Raising a lower bound a few operators at a time: two empty orbitals and two lone pairs of Be₂ at 3.15 Å

Be₂, with its nuclei 3.15 Å apart along z. We keep 4 electrons in 4 localized RHF/cc-pVTZ orbitals, and freeze the other 4. Filled in the mean field: 1 = s(Be2), 2 = s(Be1). Empty: 3 = p(Be2), 4 = p(Be1).

Let a_p and b_p remove an up and a down electron from orbital p, and E_pq = a_p†a_q + b_p†b_q. Then H = Σ h_pq E_pq + ½ Σ (pq|rs) (E_pq E_rs − δ_qr E_ps) is defined by these rounded integrals, with h_pq = h_qp and (pq|rs) = (qp|rs) = (rs|pq). Any others are set to zero. That can drop small repulsion integrals, apart from their mean field, which we add to h. With that and the rounding, this H is only a model of the active space. Energies are in millihartree.
h11 = −984, h22 = −984, h33 = −835, h44 = −835, h12 = −52, h13 = 72, h14 = −12, h23 = 12, h24 = −72, h34 = 36
(11|11) = 341, (11|22) = 169, (11|33) = 344, (11|44) = 180, (22|22) = 341, (22|33) = 180, (22|44) = 344, (33|33) = 373, (33|44) = 191, (44|44) = 373
(12|12) = 6, (13|13) = 71, (14|14) = 13, (23|23) = 13, (24|24) = 71, (34|34) = 5
(11|12) = 6, (11|13) = −7, (11|14) = −33, (11|23) = −29, (11|24) = 33, (11|34) = 8, (22|12) = 6, (22|13) = −33, (22|14) = 29, (22|23) = 33, (22|24) = 7, (22|34) = 8, (33|12) = 8, (33|13) = −6, (33|14) = −30, (33|23) = −32, (33|24) = 37, (33|34) = 9, (44|12) = 8, (44|13) = −37, (44|14) = 32, (44|23) = 30, (44|24) = 6, (44|34) = 9
(12|13) = −14, (12|14) = 2, (12|23) = −2, (12|24) = 14, (12|34) = 3, (13|14) = −6, (13|24) = −10, (13|34) = −10, (14|23) = 10, (23|24) = −6, (24|34) = 10

E₀ is the lowest energy of this finite-basis H for N↑ = 2 up and N↓ = 2 down electrons. Write u_p = a_p†a_p and d_p = b_p†b_p for the occupations. ⟨H⟩ is linear in the moments, the expectation values of normal-ordered products, which make up the reduced density matrices (RDMs). As H is real, we can take the state to be real, so that a product and its adjoint have the same moment. We also average every state over exchanging up and down, so that ⟨d1⟩ = ⟨u1⟩ and so on. Minimizing ⟨H⟩ over all values of the moments that meet a chosen set of necessary conditions is a semidefinite program, and gives a lower bound (the variational 2-RDM method, or bootstrap).

The N-representability conditions that we impose are:
- Sum rules: ⟨(N↑ − 2)X⟩ = ⟨(N↓ − 2)X⟩ = 0, where X is 1, a_p†a_q or b_p†b_q.
- Products of occupations have the moments of some probability distribution over determinants. Any other moment has the box bounds ±0.5.
- The square O†O has ⟨O†O⟩ ≥ 0 for every real combination O of the operators in a chosen basis, so that their moment matrix ⟨A†B⟩ is positive semidefinite. It has a block for each way of changing N↑ and N↓, up to exchanging them: a†a (with b†b and 1), a†b, aa, ba, a†a†, a†b†, a and a†. Complete blocks give the P (pair), Q (hole pair) and G (particle–hole) conditions.

This H is small enough to diagonalize, so we do that first. To make a trial state, we take the main kets of the exact lowest state, and optimize and round their amplitudes. This trial state, which we don't normalize, gives an upper bound. In its kets, pq creates the singlet pair a_p†b_q† + a_q†b_p†, and pp creates a_p†b_p†.
ψ = 100|11 22⟩ − 21|11 44⟩ − 21|22 33⟩ − 8|14 23⟩ + 5|11 34⟩ + 5|22 34⟩ + 4|33 44⟩ − 3|12 33⟩ − 3|12 44⟩ − 3|13 24⟩ − 2|11 23⟩ − 2|11 33⟩ + 2|14 22⟩ − 2|22 44⟩
Its energy is U ≈ −2624.197, and its correlation energy, counted from its first ket, is 34. The orbitals hold 1.89, 1.89, 0.11 and 0.11 electrons. By the gap we mean U minus the lower bound, and by a gain or loss a rise or fall of the lower bound. We also solve with complete blocks beforehand, and use that bound and E₀ to judge our progress and decide when to stop.

We start with the operators that come nearest to annihilating ψ, those whose ⟨A†A⟩ in ψ is under 0.7 times its average over all states with this number and spin:
Block a†a: all but the constant, u1, u2, a3†a1, a3†a2, a4†a1, a4†a2, d1, d2, b3†b1, b3†b2, b4†b1 and b4†b2
Block a†b: all but a3†b1, a3†b2, a4†b1 and a4†b2
Block aa: all but a2a1
Block ba: all but b1a1, b2a1, b1a2 and b2a2
Block a†a†: all but a3†a4†
Block a†b†: all but a3†b3†, a3†b4†, a4†b3† and a4†b4†
Block a: a3, a4
Block a†: a1†, a2†
The bound is then −2879.0.

At each step we look for single operators or small groups that would rule out the current minimizer, and shortlist them, mainly by cheap estimates that use ψ. We try each candidate by solving again, and keep the one that raises the bound most per operator. Those that we show or work through are picked afterwards: the winner, and a sample that favours large gains and violations. Choices are made before rounding, and ties or very near ties are broken arbitrarily. Gains, losses and computed bounds follow from the rounded gaps, so a very small gain or loss shows as zero. Moments, matrix entries, weights and other diagnostics are each rounded from unrounded values, so they can disagree in the last digits, or show as zero when small. Numbers are computed in floating point unless they are called proved. Proved bounds are rounded outwards, and the windows between them come from the printed numbers, as do percentages. By the minimizer we mean the optimal moments, taken near their analytic centre if they aren't unique.

In tables, O combines the new operators, and perhaps some already in the basis, so that its square has a negative average at the minimizer.

Step 1. The gap is 254.8. We try 38 candidates, and show 10.
The off-diagonal moments that lower the minimizer's energy most, relative to ψ, are ⟨a1†a3⟩ = −0.47 (0.00 in ψ; coefficient 288 in ⟨H⟩, counting every term with this moment), ⟨a2†a4⟩ = 0.47 (0.00 in ψ; coefficient −288 in ⟨H⟩), ⟨d1a1†a4⟩ = 0.5 (0.02 in ψ; coefficient −132 in ⟨H⟩) and ⟨d2a2†a3⟩ = −0.5 (−0.02 in ψ; coefficient 132 in ⟨H⟩).
add | O | ⟨O†O⟩ | in ψ | gain
a3†a1 | a3†a1 + b1†b3 − b2†b4 | −1.3 | 0.67 | 98.9
a4†a1 | a4†a1 + 0.9 a2†a3 + 0.9 b1†b4 | −1.2 | 0.81 | 75.5
b3†b1 | a1†a3 − a2†a4 + b3†b1 | −1.3 | 0.67 | 98.9
a4†b1 | a4†b1 − 0.9 a1†b4 + 0.9 a2†b3 | −1.5 | 0.91 | 45.9
b1a1 | b1a1 + 0.9 b3a3 + 0.9 b4a4 | −1.5 | 0.63 | 78.6
b2a2 | b2a2 + 0.9 b3a3 + 0.9 b4a4 | −1.5 | 0.63 | 78.6
a3†b3† | a3†b3† + 0.9 a1†b1† + 0.9 a2†b2† | −1.5 | 0.64 | 72.3
a3†b4† | a3†b4† − 0.9 a1†b1† − 0.9 a2†b2† | −1.4 | 0.84 | 61.6
a4†b3† | a4†b3† − 0.9 a1†b1† − 0.9 a2†b2† | −1.4 | 0.84 | 61.6
a3†, a4† | a1† + a2† − 0.9 a3† + 0.9 a4† | −2.4 | 1.5 | 5.5
We keep a3†a1, which moves an electron from s(Be2) to p(Be2).

The dual solution is a certificate: it writes ⟨H⟩ as the bound plus nonnegative terms, such as weighted squares. A term's slack is its value in ψ, so the slacks add up to the gap and show where the bound, or ψ, falls short. In a tight certificate, an operator's square can therefore have a large weight only if the operator nearly annihilates ψ. A certificate's split into squares isn't unique, so squares that we quote in different places can come from different splits.

Step 2. The gap is 155.9. We try 33 candidates, and show 9.
Slack in each block or other part of the certificate, leaving out any that rounds to zero: box bounds 99, determinants 2, a†a 40, a†b 3, ba 3, a†a† 1, a†b† 8.
Off the diagonal, the energy is lowered most by ⟨a2†a4⟩ = 0.44 (0.00 in ψ; coefficient −288 in ⟨H⟩), ⟨a2†b2†b4a4⟩ = −0.5 (−0.19 in ψ; coefficient 142 in ⟨H⟩), ⟨a1†a2⟩ = 0.21 (0.02 in ψ; coefficient −208 in ⟨H⟩) and ⟨a3†a4⟩ = −0.26 (−0.03 in ψ; coefficient 144 in ⟨H⟩).
The minimizer has ⟨a2†b2†b4a3⟩ = 0.5 (0.04 in ψ; coefficient −24 in ⟨H⟩), ⟨a2†b2†b4a4⟩ = −0.5 (−0.19 in ψ; coefficient 142 in ⟨H⟩), ⟨u2d4⟩ = 0.26 (0.01 in ψ), ⟨u2⟩ = 0.60, ⟨u3⟩ = 0.37, ⟨u4⟩ = 0.40, ⟨u2d3⟩ = 0.33, ⟨a3†a4⟩ = −0.26 and ⟨d2a3†a4⟩ = −0.25. For O = a4†b2 + 0.9 a2†b3 − 0.8 a2†b4,
⟨O†O⟩ = [⟨u2⟩ − ⟨u2d4⟩] + 0.81[⟨u3⟩ − ⟨u2d3⟩] + 0.64[⟨u4⟩ − ⟨u2d4⟩] − 1.8⟨a2†b2†b4a3⟩ + 1.6⟨a2†b2†b4a4⟩ − 1.44[⟨a3†a4⟩ − ⟨d2a3†a4⟩] = 0.34 + 0.03 + 0.09 − 0.90 − 0.80 + 0.01 = −1.23, against 0.60 in ψ.
Adding a4†b2 would constrain ⟨a2†b2†b4a4⟩, ⟨a1†b2†b3a4⟩ and ⟨a2†b2†b4a3⟩, whose box-bound terms have slack 43 + 17 + 11 = 71. It gains 62.8.
Other candidates:
add | O | ⟨O†O⟩ | in ψ | gain
u1 | a2†a4 − 0.9 u1 + 0.9 b2†b4 | −0.74 | 0.85 | 3.9
a3†a2 | a3†a2 + 0.8 b1†b4 + 0.8 b2†b3 | −0.86 | 0.78 | 49.9
d1 | b2†b4 + 0.9 a2†a4 − 0.9 d1 | −0.74 | 0.85 | 4.0
a3†b1 | a2†b4 − 0.8 a3†b1 | −0.40 | 0.53 | 22.5
a3†b2 | a3†b2 − 0.9 a2†b3 + 0.7 a2†b4 | −1.2 | 0.85 | 23.8
b2a2 | b2a2 + 0.8 b3a3 + 0.8 b4a4 | −1.3 | 0.66 | 73.3
a3†b3† | a2†b2† + 0.8 a3†b3† | −0.56 | 0.61 | 32.5
a4†b4† | a4†b4† + 0.8 a1†b1† + 0.8 a2†b2† | −1.3 | 0.66 | 67.3
We keep b2a2, which takes a pair from s(Be1). To see why b4a4 and b2a2 go together, note that b4a4|11 44⟩ = b2a2|11 22⟩. These kets have amplitudes −21 and 100 in ψ, so they cancel in b4a4 + 0.21 b2a2. Its square averages to 0.0022 in ψ, against 0.043 for b4a4 alone. The new certificate has b2a2 in the square of b4a4 + 0.51 b2a2 + 0.21 b4a1 + 0.21 b1a4 + …, with weight 140, and its cross terms with b2a2 supply all of the coefficient 142 of ⟨a2†b2†b4a4⟩ in ⟨H⟩.

Step 3. The gap is 82.6. We try 29 candidates, and show 10.
Terms with most slack, taking at most one from each block: the square of b1†b3 + 0.69 a3†a1 − 0.58 a2†a4 − 0.54 a2†a3 + … with weight 99 has 23; 40(0.5 + ⟨a1†b2†b3a4⟩) has 17; the square of b4a4 + 0.54 b2a2 + 0.31 b3a3 + 0.2 b4a1 + … with weight 115 has 13.
Off the diagonal, the energy is lowered most by ⟨d1a2†a3⟩ = 0.14 (−0.02 in ψ; coefficient −116 in ⟨H⟩), ⟨a3†a4⟩ = −0.15 (−0.03 in ψ; coefficient 144 in ⟨H⟩) and ⟨a1†b2†b3a4⟩ = −0.5 (−0.07 in ψ; coefficient 40 in ⟨H⟩).
The minimizer has ⟨a1†a2†a4a3⟩ = 0.190 (0.05 in ψ; coefficient −80 in ⟨H⟩), ⟨u1a2†a3⟩ = 0.09 (−0.02 in ψ; coefficient −60 in ⟨H⟩), ⟨u1u2⟩ = 0.56 (0.89 in ψ), ⟨u1u3⟩ = 0.05, ⟨u2u4⟩ = 0.06, ⟨u3u4⟩ = 0.065, ⟨u2a1†a4⟩ = 0.00, ⟨u3a1†a4⟩ = 0.014, ⟨u4a2†a3⟩ = −0.043 and ⟨a1†a3†a4a2⟩ = −0.029. For O = a4a3 + 0.7 a3a1 + 0.6 a4a2 − 0.4 a2a1,
⟨O†O⟩ = ⟨u3u4⟩ + 0.49⟨u1u3⟩ + 0.36⟨u2u4⟩ + 0.16⟨u1u2⟩ − 1.4⟨u3a1†a4⟩ + 1.2⟨u4a2†a3⟩ − 0.8⟨a1†a2†a4a3⟩ + 0.84⟨a1†a3†a4a2⟩ − 0.56⟨u1a2†a3⟩ + 0.48⟨u2a1†a4⟩ = 0.201 (diagonal) − 0.298 (cross terms) = −0.097, against 0.13 in ψ.
Adding a2a1 gains 3.9.
Other candidates:
add | O | ⟨O†O⟩ | in ψ | gain
a4†a1 | a4†a1 + b1†b4 + b2†b3 | −1.1 | 0.75 | 35.6
b3†b1 | a1†a3 + b1†b3 + 0.7 a3†a1 + 0.7 b3†b1 − 0.6 a2†a4 − 0.6 b2†b4 | −0.23 | 0.47 | 6.1
b3†b2 | a1†a4 + 0.6 b3†b2 | −0.25 | 0.25 | 24.7
b4†b1 | a1†a4 + a2†a3 + b4†b1 | −1.1 | 0.75 | 32.1
a4†b1 | a1†b4 − 0.6 a4†b1 | −0.33 | 0.31 | 10.6
b1a1 | b4a4 + 0.7 b1a1 | −0.32 | 0.47 | 29.8
b2a1 | b3a4 + 0.6 b2a1 | −0.28 | 0.25 | 19.2
a3†a4† | a1†a2† − 0.7 a2†a4† − 0.6 a1†a3† − 0.4 a3†a4† | −0.093 | 0.13 | 3.9
a3†b4† | a2†b1† + 0.6 a3†b4† | −0.27 | 0.24 | 24.3
We keep a4†a1, which moves an electron from s(Be2) to p(Be1). The new certificate has a4†a1 in the square of a2†a3 + 0.84 b2†b3 + 0.77 d4 + 0.6 a4†a1 + …, with weight 40, and its cross terms with a4†a1 supply all of the coefficient 40 of ⟨a1†b2†b3a4⟩ in ⟨H⟩.

If a square averages to −v at the minimizer, forcing it up to zero should raise the bound by about kv²/2, where k is its stiffness. A new operator often gains more than that, since it allows other squares too. One extra solve gives the stiffness of every square: 1/k = gᵀ(∇²Φ)⁻¹g, where g is the gradient of that average with respect to the independent moments, and Φ = −μ Σ log det is the interior-point solver's barrier, summed over the blocks and scalar inequalities, at the central path's point with μ = gap/200. These estimates can be a poor guide, so we leave them out at steps where box bounds account for much of the gap.

Step 4. The gap is 47.0. We try 29 candidates, and show 11.
Slack by part: determinants 2.0, a†a 27.7, a†b 2.5, aa 0.6, ba 9.9, a†a† 0.6, a†b† 3.7.
(a) The minimizer has ⟨a1†b1†b3a3⟩ = −0.29 (−0.19 in ψ; coefficient 142 in ⟨H⟩), ⟨u1d1⟩ = 0.59 (0.93 in ψ) and ⟨u3d3⟩ = 0.05. For O = b3a3 + 0.4 b1a1,
⟨O†O⟩ = ⟨u3d3⟩ + 0.16⟨u1d1⟩ + 0.8⟨a1†b1†b3a3⟩ = 0.050 + 0.094 − 0.232 = −0.088, against 0.037 in ψ.
Adding b1a1 would give the enlarged matrix the lowest eigenvalue −0.16, whose eigenvector's square has stiffness 1000, which suggests a gain of 13. It gains 13.1.
(b) The minimizer has ⟨u1⟩ = 0.774 and ⟨u3⟩ = 0.22. For O = a1†b1† + 0.4 a3†b3†,
⟨O†O⟩ = [1 − 2⟨u1⟩ + ⟨u1d1⟩] + 0.16[1 − 2⟨u3⟩ + ⟨u3d3⟩] + 0.8⟨a1†b1†b3a3⟩ = 0.042 + 0.098 − 0.232 = −0.092, against 0.039 in ψ.
Adding a3†b3† would give eigenvalue −0.13 and stiffness 940, so we expect 7.9. It gains 10.9.
(c) The minimizer has ⟨u2d2⟩ = 0.668 (0.93 in ψ), ⟨a1†b1†b2a2⟩ = −0.054 (0.01 in ψ; coefficient 12 in ⟨H⟩), ⟨u2⟩ = 0.790, ⟨u4⟩ = 0.22, ⟨u4d4⟩ = 0.10, ⟨a1†b1†b4a4⟩ = −0.06 and ⟨a2†b2†b4a4⟩ = −0.249. For O = a2†b2† + 0.8 a1†b1† + 0.4 a4†b4†,
⟨O†O⟩ = [1 − 2⟨u2⟩ + ⟨u2d2⟩] + 0.64[1 − 2⟨u1⟩ + ⟨u1d1⟩] + 0.16[1 − 2⟨u4⟩ + ⟨u4d4⟩] + 1.6⟨a1†b1†b2a2⟩ + 0.8⟨a2†b2†b4a4⟩ + 0.64⟨a1†b1†b4a4⟩ = 0.088 + 0.027 + 0.106 − 0.086 − 0.199 − 0.038 = −0.102, against 0.075 in ψ.
Adding a4†b4† would give eigenvalue −0.14 and stiffness 550, so we expect 5.4. It gains 9.8.
Gains from other candidates: the constant → 0.8; a3†a2 → 7.6; a3†a2 and a4†a2 → 13.5; b4†b2 → 5.8; a3†b1 and a4†b2 → 10.4; b1a2 → 3.8; a3†b3†, a3†b4† and a4†b4† → 26.8; a3†b4† → 7.4.
We keep b1a1, which takes a pair from s(Be2). Note that b3a3|22 33⟩ = b1a1|11 22⟩. These kets have amplitudes −21 and 100 in ψ, so they cancel in b3a3 + 0.21 b1a1. Its square averages to 0.0022 in ψ, against 0.043 for b3a3 alone. The new certificate has b1a1 in the square of b3a3 + 0.31 b1a1 + 0.22 b4a4 − 0.18 b3a2 + …, with weight 140, and its cross terms with b1a1 supply 87 of the coefficient 142 of ⟨a1†b1†b3a3⟩ in ⟨H⟩.

Step 5. The gap is 33.9. We try 29 candidates.
Terms with most slack: the square of b2†b3 + 0.73 d4 − 0.56 u3 − 0.5 d3 + … with weight 38 has 9; the square of b4a4 + 0.44 b2a2 + 0.43 b3a3 + 0.21 b3a1 + … with weight 141 has 7.
Off the diagonal, the energy is lowered most by ⟨a3†a4⟩ = −0.10 (−0.03 in ψ; coefficient 144 in ⟨H⟩), ⟨d1a2†a3⟩ = 0.06 (−0.02 in ψ; coefficient −116 in ⟨H⟩) and ⟨a2†b2†b4a4⟩ = −0.25 (−0.19 in ψ; coefficient 142 in ⟨H⟩).
As a check, we then solve for each operator not yet in block a†a, with these gains: the constant → 0.1; u1 → 0.7; u2 → 0.4; a3†a2 → 3.3; a4†a2 → 7.2; d1 → 0.7; d2 → 0.4; b3†b1 → 3.1; b3†b2 → 2.8; b4†b1 → 3.4; b4†b2 → 7.2.
And for each not yet in block a†b: a3†b1 → 1.7; a3†b2 → 1.5; a4†b1 → 2.0; a4†b2 → 2.5.
And for each not yet in block aa: a2a1 → 0.8.
And for each not yet in block ba: b2a1 → 4.6; b1a2 → 4.6.
And for each not yet in block a†a†: a3†a4† → 0.8.
And for each not yet in block a†b†: a3†b3† → 2.5; a3†b4† → 5.0; a4†b3† → 5.0; a4†b4† → 5.5.
The best of these is also the best of our candidates. We keep a4†a2, which moves an electron from s(Be1) to p(Be1).

Step 6. The gap is 26.72. We try 28 candidates, and show 9.
Slack by part: determinants 2.1, a†a 13.5, a†b 2.1, aa 0.4, ba 6.4, a†a† 0.4, a†b† 1.8.
The minimizer has ⟨a1†b2†b3a4⟩ = −0.194 (−0.07 in ψ; coefficient 40 in ⟨H⟩), ⟨d3a1†a4⟩ = 0.030 (0.001 in ψ; coefficient −120 in ⟨H⟩), ⟨u1d2⟩ = 0.79, ⟨u1d3⟩ = 0.070, ⟨u2d3⟩ = 0.10, ⟨u3d4⟩ = 0.055, ⟨d1a2†a3⟩ = 0.034, ⟨d3a1†a2⟩ = 0.021, ⟨d3a2†a4⟩ = −0.026 and ⟨a1†b2†b3a2⟩ = −0.02. For O = b4a3 − 0.5 b1a3 + 0.3 b1a2 + 0.3 b2a3,
⟨O†O⟩ = ⟨u3d4⟩ + 0.25⟨u1d3⟩ + 0.09⟨u1d2⟩ + 0.09⟨u2d3⟩ − ⟨d3a1†a4⟩ + 0.6⟨a1†b2†b3a4⟩ + 0.6⟨d3a2†a4⟩ − 0.3⟨d1a2†a3⟩ − 0.3⟨d3a1†a2⟩ + 0.18⟨a1†b2†b3a2⟩ = 0.153 (diagonal) − 0.182 (cross terms) = −0.029, against 0.055 in ψ.
Adding b1a2 would give eigenvalue −0.045 and stiffness 1900, so we expect 1.9. It gains 2.61.
Other candidates:
add | lowest eigenvector of the enlarged matrix | eigenvalue −v | eigenvector's square in ψ | k | kv²/2 | gain
u1 | 0.5 b2†b3 + 0.4 d4 + 0.3 a2†a3 − 0.09 u1 + … | −0.0054 | 0.052 | 8200 | 0.12 | 0.39
u2 | 0.5 b2†b3 + 0.4 a2†a3 + 0.4 d4 + 0.08 u2 + … | −0.0051 | 0.052 | 10000 | 0.13 | 0.34
u2, d1 | 0.4 d1 − 0.4 u2 − 0.4 b2†b3 − 0.3 a2†a3 + … | −0.073 | 0.023 | 3400 | 9.1 | 14.76
a3†b1, a4†b2 | 0.6 a1†b3 + 0.6 a2†b4 − 0.3 a3†b1 − 0.3 a4†b2 + … | −0.12 | 0.035 | 470 | 3.4 | 3.51
a4†b2 | 0.6 a1†b3 + 0.5 a2†b4 + 0.3 a1†b2 − 0.3 a4†b2 + … | −0.045 | 0.053 | 930 | 0.94 | 1.11
a3†b3† | 0.9 a1†b1† + 0.3 a3†b3† + 0.3 a2†b2† − 0.2 a1†b4† + … | −0.053 | 0.014 | 2400 | 3.4 | 3.29
a3†b3†, a4†b3†, a4†b4† | 0.6 a1†b1† + 0.6 a2†b2† − 0.2 a1†b2† + 0.2 a3†b3† + … | −0.088 | 0.022 | 1400 | 5.4 | 10.30
a4†b4† | 0.8 a2†b2† − 0.3 a2†b4† − 0.3 a4†b2† + 0.3 a4†b4† + … | −0.049 | 0.012 | 2500 | 3.0 | 3.33
We keep u2 and d1. Note that u2|11 22⟩ = d1|11 22⟩. So this ket of ψ is annihilated by u2 − d1. Its square averages to 0.093 in ψ, against 0.94 for u2 alone. The new certificate has u2 in the square of d3 + 0.99 d1 − 0.97 u2 − 0.38 b2†b3 + …, with weight 156, and its cross terms with u2 supply 117 of the coefficient 132 of ⟨d2a2†a3⟩ in ⟨H⟩.

Step 7. The gap is 11.96. We try 25 candidates, and show 9.
Slack by part: determinants 0.2, a†a 8.7, a†b 1.3, ba 1.6, a†b† 0.2.
Off the diagonal, the energy is lowered most by ⟨a1†a2†a4a3⟩ = 0.13 (0.05 in ψ; coefficient −80 in ⟨H⟩), ⟨a1†b2†b3a4⟩ = −0.15 (−0.07 in ψ; coefficient 40 in ⟨H⟩), ⟨a1†b1†b3a3⟩ = −0.214 (−0.194 in ψ; coefficient 142 in ⟨H⟩) and ⟨a2†b2†b4a4⟩ = −0.212 (−0.194 in ψ; coefficient 142 in ⟨H⟩).
The minimizer has ⟨a1†a2†a4a3⟩ = 0.13 (0.05 in ψ; coefficient −80 in ⟨H⟩). For A = a2†a4, B = b1†b3, C = a3†a1 and D = b4†b2,
⟨A†A⟩ = ⟨u4⟩ − ⟨u2u4⟩ = 0.060
⟨A†B⟩ = ⟨a1†b4†b2a3⟩ = −0.034, ⟨B†B⟩ = ⟨u3⟩ − ⟨u1u3⟩ = 0.062
⟨A†C⟩ = ⟨a1†a2†a4a3⟩ = 0.135, ⟨B†C⟩ = ⟨a1†b1†b3a3⟩ = −0.214, ⟨C†C⟩ = ⟨u1⟩ − ⟨u1u3⟩ = 0.91
⟨A†D⟩ = ⟨a2†b2†b4a4⟩ = −0.212, ⟨B†D⟩ = ⟨a1†a2†a4a3⟩ = 0.135, ⟨C†D⟩ = ⟨a1†b4†b2a3⟩ = −0.03, ⟨D†D⟩ = ⟨u2⟩ − ⟨u2u4⟩ = 0.92
So O = A − B − 0.4C + 0.4D has ⟨O†O⟩ = −0.064, against 0.051 in ψ.
Adding b4†b2 would give eigenvalue −0.036 and stiffness 7300, so we expect 4.7. It gains 4.83.
Other candidates:
add | eigenvector | −v | in ψ | k | kv²/2 | gain
a3†a2, b3†b2 | 0.6 b1†b4 + 0.6 a1†a4 + 0.2 a3†a2 + 0.2 b3†b2 + … | −0.055 | 0.028 | 980 | 1.5 | 3.74
b3†b1 | 0.6 a1†a3 − 0.6 b2†b4 − 0.2 a4†a2 + 0.2 b3†b1 + … | −0.036 | 0.012 | 6800 | 4.4 | 4.56
b3†b2 | 0.6 a1†a4 + 0.5 b1†b4 + 0.3 a2†a3 + 0.2 b3†b2 + … | −0.019 | 0.022 | 2600 | 0.47 | 1.50
a3†b1, a4†b2 | 0.7 a2†b4 + 0.6 a1†b3 − 0.2 a3†b1 − 0.2 a4†b2 + … | −0.069 | 0.015 | 960 | 2.3 | 2.26
a4†b2 | 0.8 a2†b4 + 0.4 a1†b3 − 0.2 a4†b2 + 0.2 a1†b4 + … | −0.015 | 0.023 | 3000 | 0.34 | 0.34
b1a2 | 0.9 b4a3 − 0.3 b1a3 − 0.2 b3a1 + 0.2 b1a2 + … | −0.017 | 0.010 | 5500 | 0.79 | 0.75
a3†b4† | 0.7 a2†b1† + 0.5 a2†b4† + 0.4 a4†b2† + 0.1 a3†b4† + … | −0.0058 | 0.010 | 6700 | 0.11 | 0.16
a4†b4† | 0.9 a2†b2† + 0.2 a4†b4† + 0.2 a1†b4† + 0.2 a4†b1† + … | −0.015 | 0.0042 | 6600 | 0.74 | 1.07
We keep b4†b2, which moves an electron from s(Be1) to p(Be1). Note that a2†a4|11 44⟩ = b4†b2|11 22⟩. These kets have amplitudes −21 and 100 in ψ, so they cancel in a2†a4 + 0.21 b4†b2. Its square averages to 0.0064 in ψ, against 0.047 for a2†a4 alone. The new certificate has b4†b2 in the square of a2†a4 − 0.6 b1†b3 + 0.59 b2†b4 + 0.25 b4†b2 + …, with weight 127, and its cross terms with b4†b2 supply 63 of the coefficient 142 of ⟨a2†b2†b4a4⟩ in ⟨H⟩.

Step 8. The gap is 7.13. We try 24 candidates, and show 7.
Terms with most slack: the square of d3 + 0.88 d1 − 0.87 u2 − 0.67 b2†b3 + … with weight 187 has 2.3; the square of b3a3 + 0.54 b4a4 + 0.27 b1a1 + 0.21 b2a2 + … with weight 96 has 1.3.
(a) The minimizer has ⟨a1†b2†b3a4⟩ = −0.13 (−0.07 in ψ; coefficient 40 in ⟨H⟩). For A = b1†b4, B = a1†a2, C = a3†a2 and D = a3†a1,
⟨A†A⟩ = ⟨u4⟩ − ⟨u1u4⟩ = 0.0234
⟨A†B⟩ = ⟨a1†b2†b1a4⟩ = 0.0112, ⟨B†B⟩ = ⟨u2⟩ − ⟨u1u2⟩ = 0.057
⟨A†C⟩ = ⟨a1†b2†b3a4⟩ = −0.1325, ⟨B†C⟩ = −⟨u2a1†a3⟩ = 0.004, ⟨C†C⟩ = ⟨u2⟩ − ⟨u2u3⟩ = 0.883
⟨A†D⟩ = ⟨a1†b1†b4a3⟩ = 0.055, ⟨B†D⟩ = 0, ⟨C†D⟩ = ⟨a1†a2⟩ − ⟨u3a1†a2⟩ = 0.01, ⟨D†D⟩ = ⟨u1⟩ − ⟨u1u3⟩ = 0.92
So O = A − 0.2B + 0.15C − 0.06D has ⟨O†O⟩ = −0.0024, against 0.012 in ψ.
Adding a3†a2 would give eigenvalue −0.018 and stiffness 5600, so we expect 0.91. It gains 2.21.
(b) The minimizer has ⟨u2d2⟩ = 0.905 (0.933 in ψ). For A = a2†b2†, B = a1†b2† and C = a4†b4†,
⟨A†A⟩ = 1 − 2⟨u2⟩ + ⟨u2d2⟩ = 0.0434
⟨A†B⟩ = −⟨a1†a2⟩ + ⟨d2a1†a2⟩ = −0.012, ⟨B†B⟩ = 1 − ⟨u1⟩ − ⟨u2⟩ + ⟨u1d2⟩ = 0.03
⟨A†C⟩ = ⟨a2†b2†b4a4⟩ = −0.207, ⟨B†C⟩ = ⟨a1†b2†b4a4⟩ = 0.024, ⟨C†C⟩ = 1 − 2⟨u4⟩ + ⟨u4d4⟩ = 0.92
So O = A + 0.2B + 0.2C has ⟨O†O⟩ = −0.0043, against 0.0030 in ψ.
Adding a4†b4† would give eigenvalue −0.0081 and stiffness 4700, so we expect 0.15. It gains 0.18.
Gains from other candidates: a3†b1, a3†b2 and a4†b2 → 2.66; a3†b1 and a4†b2 → 1.76; b1a2 → 1.19; a3†b3† → 0.86; a4†b3† → 0.02.
We keep a3†a2, which moves an electron from s(Be1) to p(Be2).

Step 9. The gap is 4.92. We try 22 candidates, and show 7.
Slack by part: determinants 0.07, a†a 3.32, a†b 0.49, aa 0.12, ba 0.67, a†a† 0.13, a†b† 0.12.
Terms with most slack: the square of d3 + 0.91 b1†b3 + 0.76 d1 − 0.74 u2 + … with weight 129 has 1.4; the square of b3a3 + 0.73 b4a4 + 0.24 b1a1 + 0.19 b2a2 + … with weight 65 has 0.42.
(a) The minimizer has ⟨u1d1⟩ = 0.903 (0.933 in ψ). For A = a1†b1† and B = a3†b3†,
⟨A†A⟩ = 1 − 2⟨u1⟩ + ⟨u1d1⟩ = 0.038
⟨A†B⟩ = ⟨a1†b1†b3a3⟩ = −0.211, ⟨B†B⟩ = 1 − 2⟨u3⟩ + ⟨u3d3⟩ = 0.91
So O = A + 0.2B has ⟨O†O⟩ = −0.010, against 0.0050 in ψ.
Adding a3†b3† would give eigenvalue −0.015 and stiffness 4700, so we expect 0.53. It gains 0.76.
(b) The minimizer has ⟨u1d3⟩ = 0.0221 (0.007 in ψ), ⟨a1†b1†b3a3⟩ = −0.2109 (−0.194 in ψ; coefficient 142 in ⟨H⟩), ⟨u1⟩ = 0.932 and ⟨u3⟩ = 0.0683. For O = a1†b3 − 0.23 a3†b1,
⟨O†O⟩ = [⟨u3⟩ − ⟨u1d3⟩] + 0.0529[⟨u1⟩ − ⟨u1d3⟩] + 0.46⟨a1†b1†b3a3⟩ = 0.0462 + 0.0481 − 0.0970 = −0.0027, against 0.010 in ψ.
Adding a3†b1 would give eigenvalue −0.010 and stiffness 5800, so we expect 0.29. It gains 0.41.
(c) The minimizer has ⟨a1†b2†b3a4⟩ = −0.11 (−0.07 in ψ; coefficient 40 in ⟨H⟩) and ⟨a1†b4†b3a2⟩ = −0.020 (−0.033 in ψ; coefficient 12 in ⟨H⟩). For A = a1†b3, B = a2†b4, C = a3†b1 and D = a4†b2,
⟨A†A⟩ = ⟨u3⟩ − ⟨u1d3⟩ = 0.046
⟨A†B⟩ = −⟨a1†b4†b3a2⟩ = 0.020, ⟨B†B⟩ = ⟨u4⟩ − ⟨u2d4⟩ = 0.046
⟨A†C⟩ = −⟨a1†b1†b3a3⟩ = 0.21, ⟨B†C⟩ = −⟨a1†b2†b3a4⟩ = 0.11, ⟨C†C⟩ = ⟨u1⟩ − ⟨u1d3⟩ = 0.91
⟨A†D⟩ = −⟨a1†b2†b3a4⟩ = 0.11, ⟨B†D⟩ = −⟨a2†b2†b4a4⟩ = 0.21, ⟨C†D⟩ = −⟨a1†b4†b3a2⟩ = 0.02, ⟨D†D⟩ = ⟨u2⟩ − ⟨u2d4⟩ = 0.92
So O = A + 0.9B − 0.3C − 0.3D has ⟨O†O⟩ = −0.077, against 0.017 in ψ.
Adding a3†b1 and a4†b2 would give eigenvalue −0.041 and stiffness 1100, so we expect 0.92. They gain 1.27, and separately they gain 0.41 and 0.20.
Gains from other candidates: the constant → 0.48; b3†b1 → 0.99; a4†b2 → 0.20; b2a1 → 0.18.
We keep b3†b1, which moves an electron from s(Be2) to p(Be2). Note that a1†a3|22 33⟩ = b3†b1|11 22⟩. These kets have amplitudes −21 and 100 in ψ, so they cancel in a1†a3 + 0.21 b3†b1. Its square averages to 0.0064 in ψ, against 0.047 for a1†a3 alone. The new certificate has b3†b1 in the square of b1†b3 + 0.92 a1†a3 − 0.61 b2†b4 + 0.23 b3†b1 + …, with weight 79, and its cross terms with b3†b1 supply 33 of the coefficient 142 of ⟨a1†b1†b3a3⟩ in ⟨H⟩.

Step 10. The gap is 3.93. We try 23 candidates, and show 9.
Off the diagonal, the energy is lowered most by ⟨d2a2†a3⟩ = −0.036 (−0.020 in ψ; coefficient 132 in ⟨H⟩), ⟨a1†b1†b3a3⟩ = −0.207 (−0.194 in ψ; coefficient 142 in ⟨H⟩), ⟨a2†b2†b4a4⟩ = −0.207 (−0.194 in ψ; coefficient 142 in ⟨H⟩) and ⟨d1a1†a4⟩ = 0.033 (0.020 in ψ; coefficient −132 in ⟨H⟩).
add | eigenvector | −v | in ψ | k | kv²/2 | gain
1 | 0.4 d3 + 0.4 u4 − 0.3 b2†b3 − 0.4 + … | −0.0026 | 0.0060 | 55000 | 0.19 | 0.40
b4†b1 | 0.7 b2†b3 + 0.6 a2†a3 − 0.2 b1†b3 + 0.1 b4†b1 + … | −0.0062 | 0.0044 | 5000 | 0.10 | 0.13
a3†b1, a4†b2 | 0.7 a1†b3 + 0.7 a2†b4 − 0.2 a3†b1 − 0.2 a4†b2 + … | −0.041 | 0.0087 | 1100 | 0.92 | 1.11
a4†b2 | 0.8 a2†b4 + 0.3 a1†b3 − 0.3 a2†b1 − 0.2 a4†b2 + … | −0.0091 | 0.014 | 4900 | 0.20 | 0.28
b2a1, b1a2 | 0.5 b4a3 + 0.5 b3a4 − 0.4 b3a3 − 0.4 b4a4 + … | −0.0059 | 0.0023 | 4200 | 0.07 | 0.15
a3†a4† | 0.7 a2†a4† + 0.7 a1†a3† + 0.1 a1†a2† − 0.06 a3†a4† + … | −0.0025 | 0.0037 | 32000 | 0.10 | 0.13
a3†b3† | 0.9 a1†b1† + 0.2 a1†b2† + 0.2 a2†b1† + 0.2 a3†b3† + … | −0.010 | 0.0021 | 3400 | 0.17 | 0.21
a3†b3†, a3†b4†, a4†b4† | 0.7 a2†b2† + 0.6 a1†b1† + 0.2 a1†b2† + 0.2 a4†b4† + … | −0.019 | 0.0032 | 1700 | 0.31 | 0.51
a4†b4† | 0.9 a2†b2† + 0.2 a1†b2† + 0.2 a2†b1† + 0.2 a4†b4† + … | −0.011 | 0.0021 | 2900 | 0.18 | 0.20
We keep a3†b1 and a4†b2.

Step 11. The gap is 2.820. We try 20 candidates, and show 7.
Terms with most slack: the square of d3 + 0.76 d1 − 0.75 u2 − 0.58 u4 + … with weight 204 has 0.8; the square of b3a3 + 0.97 b4a4 + 0.26 b1a1 + 0.25 b2a2 + … with weight 37 has 0.36.
Off the diagonal, the energy is lowered most by ⟨d2a2†a3⟩ = −0.032 (−0.020 in ψ; coefficient 132 in ⟨H⟩), ⟨d1a1†a4⟩ = 0.031 (0.020 in ψ; coefficient −132 in ⟨H⟩) and ⟨a2†b2†b4a4⟩ = −0.202 (−0.194 in ψ; coefficient 142 in ⟨H⟩).
add | eigenvector | −v | in ψ | k | kv²/2 | gain
d2 | 0.4 d4 + 0.3 b1†b4 − 0.3 u4 + 0.3 d2 + … | −0.0010 | 0.0060 | 21000 | 0.011 | 0.046
b3†b2, b4†b1 | 0.4 a2†a3 + 0.4 b2†b3 + 0.4 b1†b4 + 0.4 a1†a4 + … | −0.0078 | 0.0019 | 4900 | 0.15 | 0.224
a3†b2, a4†b1 | 0.6 a1†b3 + 0.6 a2†b4 − 0.2 a1†b4 − 0.2 a2†b3 + … | −0.0068 | 0.0028 | 7900 | 0.18 | 0.378
b2a1 | 0.5 b4a4 + 0.5 b3a3 − 0.5 b3a4 − 0.09 b2a1 + … | −0.0042 | 0.0045 | 22000 | 0.19 | 0.276
b2a1, b1a2 | 0.5 b4a4 + 0.5 b3a3 − 0.4 b4a3 − 0.4 b3a4 + … | −0.0087 | 0.0022 | 6600 | 0.25 | 0.434
a3†b3†, a4†b3†, a4†b4† | 0.7 a1†b1† + 0.7 a2†b2† + 0.2 a3†b3† + 0.2 a4†b4† + … | −0.028 | 0.0040 | 980 | 0.38 | 0.498
a3†b3†, a4†b4† | 0.7 a1†b1† + 0.7 a2†b2† + 0.2 a3†b3† + 0.2 a4†b4† + … | −0.025 | 0.0059 | 990 | 0.31 | 0.326
We keep b2a1, which takes a pair from s(Be2) and s(Be1).

Step 12. The gap is 2.544. We try 20 candidates, and show 10.
Slack by part: a†a 1.37, a†b 0.48, aa 0.05, ba 0.54, a†a† 0.05, a†b† 0.05.
add | eigenvector | −v | in ψ | k | kv²/2 | gain
b3†b2 | 0.7 b1†b4 + 0.4 a1†a4 − 0.3 b1†b3 + 0.09 b3†b2 + … | −0.0040 | 0.0034 | 5900 | 0.047 | 0.176
b3†b2, b4†b1 | 0.4 a2†a3 + 0.4 b2†b3 + 0.4 a1†a4 + 0.4 b1†b4 + … | −0.0088 | 0.0017 | 3600 | 0.14 | 0.359
b4†b1 | 0.7 b2†b3 + 0.4 a2†a3 − 0.3 b2†b4 + 0.09 b4†b1 + … | −0.0041 | 0.0034 | 5200 | 0.044 | 0.177
a3†b2 | 0.8 a2†b4 + 0.3 a1†b3 + 0.3 a3†b3 + 0.07 a3†b2 + … | −0.0025 | 0.0036 | 28000 | 0.088 | 0.149
a4†b1 | 0.8 a1†b3 + 0.4 a2†b4 − 0.3 a4†b4 + 0.06 a4†b1 + … | −0.0024 | 0.0036 | 30000 | 0.086 | 0.146
b1a2 | 0.5 b4a4 + 0.5 b3a3 − 0.4 b4a3 − 0.08 b1a2 + … | −0.0034 | 0.0023 | 16000 | 0.092 | 0.158
a3†b3† | 0.8 a1†b1† + 0.4 a2†b2† + 0.2 a1†b2† + 0.2 a3†b3† + … | −0.010 | 0.0080 | 1800 | 0.090 | 0.100
a3†b3†, a4†b3†, a4†b4† | 0.7 a2†b2† + 0.7 a1†b1† + 0.2 a3†b3† + 0.2 a4†b4† + … | −0.030 | 0.0040 | 880 | 0.40 | 0.410
a3†b3†, a4†b4† | 0.7 a2†b2† + 0.7 a1†b1† + 0.2 a3†b3† + 0.2 a4†b4† + … | −0.027 | 0.0062 | 890 | 0.32 | 0.263
a4†b4† | 0.8 a2†b2† + 0.4 a1†b1† + 0.2 a1†b2† + 0.2 a4†b4† + … | −0.010 | 0.0080 | 1800 | 0.090 | 0.099
We keep b3†b2 and b4†b1.

Step 13. The gap is 2.185. We try 17 candidates, and show 7.
add | eigenvector | −v | in ψ | k | kv²/2 | gain
a3†b2 | 0.9 a2†b4 + 0.3 a3†b3 − 0.2 a4†b2 + 0.06 a3†b2 + … | −0.0022 | 0.0023 | 33000 | 0.080 | 0.121
a4†b1 | 0.9 a1†b3 − 0.3 a4†b4 − 0.2 a3†b1 + 0.06 a4†b1 + … | −0.0022 | 0.0023 | 33000 | 0.080 | 0.121
b1a2 | 0.4 b3a3 + 0.4 b4a4 − 0.4 b4a3 − 0.08 b1a2 + … | −0.0028 | 0.0019 | 18000 | 0.071 | 0.102
a3†a4† | 0.7 a1†a3† + 0.7 a2†a4† − 0.08 a1†a4† − 0.05 a3†a4† + … | −0.0011 | 0.0036 | 21000 | 0.013 | 0.022
a3†b3†, a4†b3†, a4†b4† | 0.7 a1†b1† + 0.7 a2†b2† + 0.2 a3†b3† + 0.2 a4†b4† + … | −0.028 | 0.0033 | 880 | 0.34 | 0.471
a3†b3†, a4†b4† | 0.7 a1†b1† + 0.7 a2†b2† + 0.2 a3†b3† + 0.2 a4†b4† + … | −0.025 | 0.0050 | 900 | 0.28 | 0.335
a4†b4† | 0.8 a2†b2† + 0.3 a1†b1† + 0.2 a1†b2† + 0.2 a4†b4† + … | −0.010 | 0.0068 | 1900 | 0.10 | 0.141
We keep a3†b3† and a4†b4†. The new certificate has a3†b3† in the square of a1†b1† + 0.34 a1†b2† + 0.34 a2†b1† + 0.22 a3†b3† − 0.16 a1†b3† − 0.16 a3†b1† + …, with weight 38, and its cross terms with a3†b3† supply −5.2 of the coefficient −24 of ⟨d3a1†a3⟩ in ⟨H⟩.

Step 14. The gap is 1.850. We try 12 candidates, and show 6.
Slack by part: a†a 0.83, a†b 0.37, aa 0.02, ba 0.37, a†a† 0.02, a†b† 0.24.
Off the diagonal, the energy is lowered most by ⟨d1a1†a4⟩ = 0.031 (0.020 in ψ; coefficient −132 in ⟨H⟩), ⟨d2a2†a3⟩ = −0.031 (−0.020 in ψ; coefficient 132 in ⟨H⟩) and ⟨a1†b1†b3a3⟩ = −0.202 (−0.194 in ψ; coefficient 142 in ⟨H⟩).
add | eigenvector | −v | in ψ | k | kv²/2 | gain
a3†b2 | 0.8 a2†b4 + 0.4 a1†b3 − 0.2 a4†b2 + 0.07 a3†b2 + … | −0.0025 | 0.0034 | 45000 | 0.14 | 0.149
a3†b2, a4†b1 | 0.7 a1†b3 + 0.7 a2†b4 − 0.2 a3†b1 − 0.2 a4†b2 + … | −0.0052 | 0.0020 | 22000 | 0.30 | 0.264
a4†b1 | 0.8 a1†b3 + 0.4 a2†b4 − 0.2 a3†b1 + 0.07 a4†b1 + … | −0.0025 | 0.0034 | 45000 | 0.14 | 0.149
b1a2 | 0.5 b3a3 + 0.5 b4a4 − 0.4 b4a3 − 0.08 b1a2 + … | −0.0020 | 0.0015 | 20000 | 0.040 | 0.056
a3†b4†, a4†b3† | 0.6 a1†b1† + 0.6 a2†b2† − 0.2 a1†b2† − 0.2 a2†b1† + … | −0.0076 | 0.00058 | 7700 | 0.22 | 0.240
a4†b3† | 0.6 a1†b1† + 0.6 a2†b2† + 0.2 a2†b1† − 0.08 a4†b3† + … | −0.0030 | 0.0029 | 30000 | 0.14 | 0.136
We keep a3†b2, which moves an electron from s(Be1) to p(Be2) and flips its spin.

Step 15. The gap is 1.701. We try 10 candidates, and show 7.
Terms with most slack: the square of d3 − 0.96 u4 − 0.94 u2 + 0.94 d1 + … with weight 155 has 0.27; the square of a2†b4 + 0.29 a1†b3 + 0.23 a4†b4 − 0.23 a4†b2 + … with weight 71 has 0.20.
add | eigenvector | −v | in ψ | k | kv²/2 | gain
d2 | 0.5 u3 − 0.4 d2 − 0.3 u4 − 0.3 d3 + … | −0.0019 | 0.0012 | 11000 | 0.020 | 0.026
a4†b1 | 0.8 a1†b3 + 0.5 a2†b4 − 0.2 a3†b1 + 0.07 a4†b1 + … | −0.0028 | 0.0020 | 31000 | 0.12 | 0.115
a2a1 | 0.7 a3a1 + 0.7 a4a2 − 0.1 a4a3 + 0.05 a2a1 + … | −0.0016 | 0.0034 | 28000 | 0.036 | 0.048
a3†a4† | 0.7 a2†a4† + 0.7 a1†a3† + 0.1 a1†a2† − 0.05 a3†a4† + … | −0.0016 | 0.0034 | 28000 | 0.036 | 0.048
a3†b4† | 0.7 a1†b1† + 0.5 a2†b2† + 0.3 a1†b2† − 0.08 a3†b4† + … | −0.0024 | 0.0024 | 33000 | 0.10 | 0.098
a3†b4†, a4†b3† | 0.7 a1†b1† + 0.5 a2†b2† + 0.2 a3†b3† − 0.2 a1†b2† + … | −0.0059 | 0.00057 | 8900 | 0.15 | 0.164
a4†b3† | 0.7 a1†b1† + 0.5 a2†b2† + 0.3 a2†b1† − 0.08 a4†b3† + … | −0.0024 | 0.0024 | 33000 | 0.10 | 0.098
We keep a4†b1, which moves an electron from s(Be2) to p(Be1) and flips its spin. The new certificate has a4†b1 in the square of a1†b3 + 0.59 a2†b4 − 0.26 a3†b1 + 0.07 a4†b1 + …, with weight 44, and its cross terms with a4†b1 supply −6.4 of the coefficient −24 of ⟨a1†b1†b4a3⟩ in ⟨H⟩.

With 19 operators added, the bound is −2625.783 and the gap is 1.586. We stop here, because little is left to gain in this way.

To judge what completing one block would gain, we can add up kv²/2 over the negative eigenvectors that it would have at the last minimizer:
block | lowest eigenvalue | Σ kv²/2 | gain
a†a | −0.0032 | 0.032 | 0.037
aa | −0.0018 | 0.048 | 0.060
ba | −0.0010 | 0.010 | 0.022
a†a† | −0.0018 | 0.048 | 0.060
a†b† | −0.0039 | 0.11 | 0.116
Completing every block, which gives all of P, Q and G, would leave a gap of 1.281. Adding the T1 and T2 conditions as well, ⟨O†O + OO†⟩ ≥ 0 for every cubic O, would leave 0.130.

The sum-of-squares certificate for the conditions that we chose, rounded to rational numbers and verified in exact arithmetic, proves E₀ ≥ −2625.783. These are some of its main squares:
weight | operator | slack
177 | d3 − 0.95 u4 − 0.93 u2 + 0.93 d1 + … | 0.25
116 | b1†b3 + 0.45 a1†a3 − 0.4 a2†a4 + 0.23 a3†a1 + … | 0.17
93 | a2†a4 + 0.4 b2†b4 + 0.23 a1†a4 + 0.21 b4†b2 + … | 0.09
54 | a2†b4 + 0.4 a3†b3 + 0.31 a4†b4 + 0.25 a1†b1 + … | 0.09
53 | a1†b3 − 0.44 a4†b4 − 0.36 a3†b3 − 0.27 a2†b2 + … | 0.08
37 | b3a3 + 0.7 b4a4 − 0.54 b3a1 + 0.5 b2a4 + … | 0.11
Since a1†a4 takes an electron from the nearly empty p(Be1), it nearly annihilates ψ, and its square averages to only 0.013 there.

With the trial state, we have proved −2625.783 ≤ E₀ ≤ −2624.196, a window of 1.587, or 4.7% of ψ's correlation energy. Our earlier diagonalization gave E₀ ≈ −2624.326, so the lower bound is off by 1.457 and the upper by 0.130.